Second-order bounds on the occupation of 2a″ in cis-HNOH⁺

HNOH⁺ is a chain H–N–O–H′ with dihedral angle τ (0° is cis), with z pointing from N to O and H in the yz plane on the +y side. It has N–H = 1.06 Å, N–O = 1.22 Å, O–H′ = 1.01 Å, ∠HNO = 112°, ∠H′ON = 118° and τ = 0°. Ĥ is the Coulomb Hamiltonian of 8 electrons (8 more are frozen) in 8 orbitals: 5a′² 6a′² 1a″² 7a′² of Hartree–Fock (RHF) in cc-pVDZ, and the 4 virtual combinations closest to the STO-3G space. Its rounded integrals define a finite-basis problem, not the continuum one. Energies are in Eh, with totals counted from E(RHF) = −130.046 Eh. The Fock levels are 5a′ −1.187 (39% on O), 6a′ −1.022 (60% on O), 1a″ −0.974 (73% on O), 7a′ −0.828 (61% on N), 2a″ −0.213 (73% on N), 8a′ 0.079 (48% on H′), 9a′ 0.210 (42% on H) and 10a′ 0.360 (49% on N). Percentages are uncertified weights of orbitals on atoms and, below, of vectors in excitations i → a of the RHF determinant (only the largest are listed).

ψ is the lowest of 924 ¹A′ states (in Cs), and A is the occupation of 2a″, the number of electrons in that orbital. Operators are projected on these states. Enclose ⟨A⟩ in ψ with a width quadratic in the error of the trial states φ: configuration interaction with at most a given number of unpaired electrons, the seniority. A sharp floor under the second level may be used. Bounds are rounded outwards. Widths are taken from the printed bounds; other table entries, intermediate steps and diagnostics use unrounded values.

As exceptions, shares of the width and ratios quoted in the text come from the printed numbers. The bound s on the sine of φ's angle to ψ is rounded up.

The one-electron matrix of A has the rounded eigenvalues 0 (×7), 1. Filling the unrounded ones from either end with 4 pairs gives A₋ = 0 ≤ A ≤ A₊ = 2. The second ¹A′ level (89% 7a′² → 2a″²), rounded down, is β = 0.253. A verified Cholesky factorization of Ĥ − β plus a rank-one term proves that only ψ lies below it (this step needs the whole matrix, and is not timed below). Let E and a be the means in φ, r = (Ĥ − E)φ, σ = ‖r‖ and f = (A − a)φ. By Temple and Eckart, the sine of φ's angle to ψ is at most s = σ/√(σ² + (β − E)²).

For x ⊥ φ, subtracting [Ĥ, |x⟩⟨φ| − |φ⟩⟨x|] from A leaves ⟨A⟩ unchanged since ψ is an eigenstate (the hypervirial theorem). In φ, the mean becomes a′ = a − 2⟨r, x⟩ and the spread ρ = ‖f − Kx‖, where K is Ĥ − E projected off φ. Splitting ψ along and across φ then puts ⟨A⟩ between a′ ∓ 2sρ + s²(A∓ − a′ ∓ 2σ‖x‖), and solving Kx ≈ f removes the term linear in s.

Seniority 4 has E = −0.0901 and σ = 0.03731, so s = 0.03731/√(0.03731² + 0.3431²) ≈ 0.109. It has a = 0.0878, ‖f‖ = 0.3795 and ⟨r, f⟩ = 0. On f, K has mean 0.95385 and root mean square 1.0873, so the best multiple is x = (0.95385/1.0873²) f = 0.807 f, with ρ = 0.3795×√(1 − (0.95385/1.0873)²) ≈ 0.182. With x minimizing ρ among m vectors f, Kf, …:
m | ms | ρ | ‖x‖ | a′ | 2sρ | lower | upper
0 | – | 0.379 | 0 | 0.0878 | 0.0820 | A₋ | 0.20
1 | 12 | 0.182 | 0.306 | 0.0878 | 0.0394 | 0.04 | 0.15
2 | 28 | 0.104 | 0.443 | 0.0884 | 0.0225 | 0.064 | 0.134
4 | 44 | 0.0468 | 0.542 | 0.0881 | 0.0101 | 0.076 | 0.121
8 | 64 | 0.00710 | 0.589 | 0.0883 | 0.00154 | 0.085 | 0.113
16 | 95 | 0.000237 | 0.592 | 0.0883 | 5.12×10⁻⁵ | 0.086 | 0.112

At m = 8 the bounds are 0.0883 − 0.00154 − 0.0117×(0.088 + 0.044) and 0.0883 + 0.00154 + 0.0117×(1.912 + 0.044). The two terms in ρ are then 11% of the width. The last x is 34% 1a″² → 2a″², 31% 7a′² → 2a″² and 22% 1a″ → 2a″, and its largest contributions to a′ − a are 0.00032 (5a′ 1a″ 7a′ → 2a″ 8a′ 9a′), 0.00011 (5a′ 1a″ 7a′ → 2a″ 8a′ 10a′) and −4.9×10⁻⁵ (5a′ 6a′ 1a″ → 2a″ 8a′ 10a′).

Diagonalization gives 0.0885, from which these errors are counted. Each row uses the first m within 15% of its best width (before clipping to A's range), and the last column divides its width by 0.0885, the distance from RHF's 0 to the uncertified true 0.0885 (A₋ or A₊ marks a bound no better than that):
φ | dimension | σ | s | error of a | of the last a′ | width at m = 0 | m used | lower | upper | relative width
RHF | 1 | 0.381 | 0.833 | −0.088 | −0.088 | 1.4 | 0 | A₋ | 1.4 | 16
seniority 0 | 70 | 0.279 | 0.687 | −0.028 | −0.027 | 1.5 | 4 | A₋ | 1.2 | 14
seniority 2 | 390 | 0.248 | 0.628 | −0.0033 | −0.018 | 1.4 | 4 | A₋ | 1.1 | 12
seniority 4 | 750 | 0.0373 | 0.109 | −0.00064 | −0.00019 | 0.20 | 8 | 0.085 | 0.113 | 0.32
seniority 6 | 910 | 0.0182 | 0.0531 | −6.2×10⁻⁵ | −3.4×10⁻⁵ | 0.088 | 16 | 0.0881 | 0.0939 | 0.066

For RHF the commutator gains less than 15%. From seniority 0 to seniority 6, s falls 13-fold, the plain width 17-fold and the corrected one 210-fold. The largest changes of occupation from RHF are 5a′ −0.020, 1a″ −0.075, 7a′ −0.027, 2a″ +0.088 and 10a′ +0.024 (uncertified).

Changing N–O from 1.22 Å, with new orbitals, seniority 6 gives:
N–O | RHF | range | s | m | ρ | a′ | lower | upper
1.10 Å | 0 | [0, 2] | 0.047 | 16 | 7.2×10⁻⁵ | 0.0638 | 0.0636 | 0.0680
1.40 Å | 0 | [0, 2] | 0.12 | 16 | 0.00072 | 0.149 | 0.145 | 0.174
1.60 Å | 0 | [0, 2] | 0.23 | 16 | 0.0018 | 0.31 | 0.27 | 0.41
2.00 Å | 0 | [0, 2] | 0.74 | 1 | 0.34 | 0.8 | A₋ | A₊

So ⟨A⟩ rises at each step up to 1.60 Å.